Gap of an XYZ ferromagnet at its factorizing field on the honeycomb bilayer

Spins ½ sit on the honeycomb bilayer (each site has 3 in-plane bonds and 1 interlayer bond). H sums a term h over the bonds: P + 3Q on in-plane bonds and 2P + 2Q on interlayer bonds, where P projects on 3|↑↑⟩ − 5|↓↓⟩ and Q on the singlet. Bound the least nonzero level Δ in the limit of large tori.

All bounds are rounded outwards (lower ones down, upper ones up). The percentage width comes from the printed bounds.

In Pauli matrices, h = 1 − (33/34)XX′ − (9/17)YY′ − (1/2)ZZ′ − (2/17)(Z + Z′) on in-plane bonds and h = 1 − (16/17)XX′ − (1/17)YY′ − (4/17)(Z + Z′) on interlayer bonds. The two uniform products of |↑⟩ ± (√15/5)|↓⟩ have zero energy, and overlap by 1/4 per site.

Upper bounds. Call one ground state's spin 0 and the orthogonal spin 1. Then h on in-plane bonds gives 01 the energy 33/17 and 11 the energy 2/17, with amplitude −18/17 for 01 ↔ 10 and −√15/17 for 01 ↔ 11; h on interlayer bonds gives 01 the energy 32/17 and 11 the energy 4/17, with amplitude −2/17 for 01 ↔ 10 and −2√15/17 for 01 ↔ 11. Waves of a few flips become orthogonal to both ground states on large tori. One flip spread evenly over all sites costs 3 × 15/17 + 1 × 30/17 = 75/17. The normalized uniform waves of one flip, two on in-plane bonds and two on interlayer bonds have the matrix [[75/17,−3√10/17,−2√30/17], [−3√10/17,198/17,0], [−2√30/17,0,202/17]], whose lowest level gives Δ ≤ 4.32. Bloch waves of all configurations within 1, 2 moves of one flip (12, 54 per cell, 0.06 s) give 4.32, 4.30, and 97.9% of the best one's weight is on single flips. Allowing up to 4 moves gains nothing in the first 3 digits.

Lower bounds come from H² ≥ γH. In H², products of disjoint bonds are ≥ 0, and adjacent ones obey {h,h′} ≥ −c(h + h′), with c set by the worse parity sector of three spins:
in-plane then in-plane, on ↓↑↑, ↑↓↑, ↑↑↓, ↓↓↓: h + h′ = [[60,−51,0,−15], [−51,102,−51,0], [0,−51,60,−15], [−15,0,−15,50]]/34, {h,h′} = [[459,−1530,1413,−570], [−1530,2601,−1530,765], [1413,−1530,459,−570], [−570,765,−570,625]]/578, c = 159/170
in-plane then interlayer, on ↓↑↑, ↑↓↑, ↑↑↓, ↓↓↓: h + h′ = [[69,−51,0,−30], [−51,85,−34,0], [0,−34,43,−15], [−30,0,−15,75]]/34, {h,h′} = [[459,−663,546,−570], [−663,867,−510,510], [546,−510,153,−315], [−570,510,−315,625]]/289, c = 0.6249 ≤ 5/8
Also h ≤ h² ≤ 3h on in-plane bonds and h² = 2h on interlayer bonds. So the weakest bonds, the in-plane ones, are left with γ = 1 − 4 × 159/170 − 2 × 5/8 ≈ −4.0, which proves nothing.

Knabe's argument squares the star of bonds at each site, which counts each adjacent pair once and each h² twice. The star of 4 has gap ≥ 1.287. Then the weakest bonds, the in-plane ones, are left with γ = 1.287 + 1.287 − 3 ≈ −0.43, which proves nothing.
The squares of bonds have gap ≥ 2.064 (a root of 289x⁴ − 5491x³ + 35580x² − 94420x + 86352). Square each instead, correct the count of h², and pay c for the adjacent pairs left over. Then the weakest bonds, the in-plane ones, are left with γ = 1 × 2.064 − 4 × 159/170 ≈ −1.7, which proves nothing.

A semidefinite program instead splits H² − γH, sharing out its nearby products and each P and Q among clusters so that every cluster's operator is ≥ 0:
clusters added | shapes so far | unknown weights | Δ ≥ | seconds
three connected sites | 2 | 6 | fails (≈ −2.0) | 0.01
a site with its neighbours and all their mutual bonds | 3 | 12 | 0.983 | 0.04
loops of 4 and 6 sites | 5 | 24 | 2.48 | 0.1
all connected sets of 4 | 11 | 60 | 2.54 | 0.1
all connected sets of 5 | 25 | 236 | 3.06 | 0.6
two loops with a common bond, up to 7 sites | 26 | 250 | 3.26 | 0.7
Without the products of disjoint bonds, the last row would give 1.00.

So 3.26 ≤ Δ ≤ 4.30, a width of 24% of the upper bound.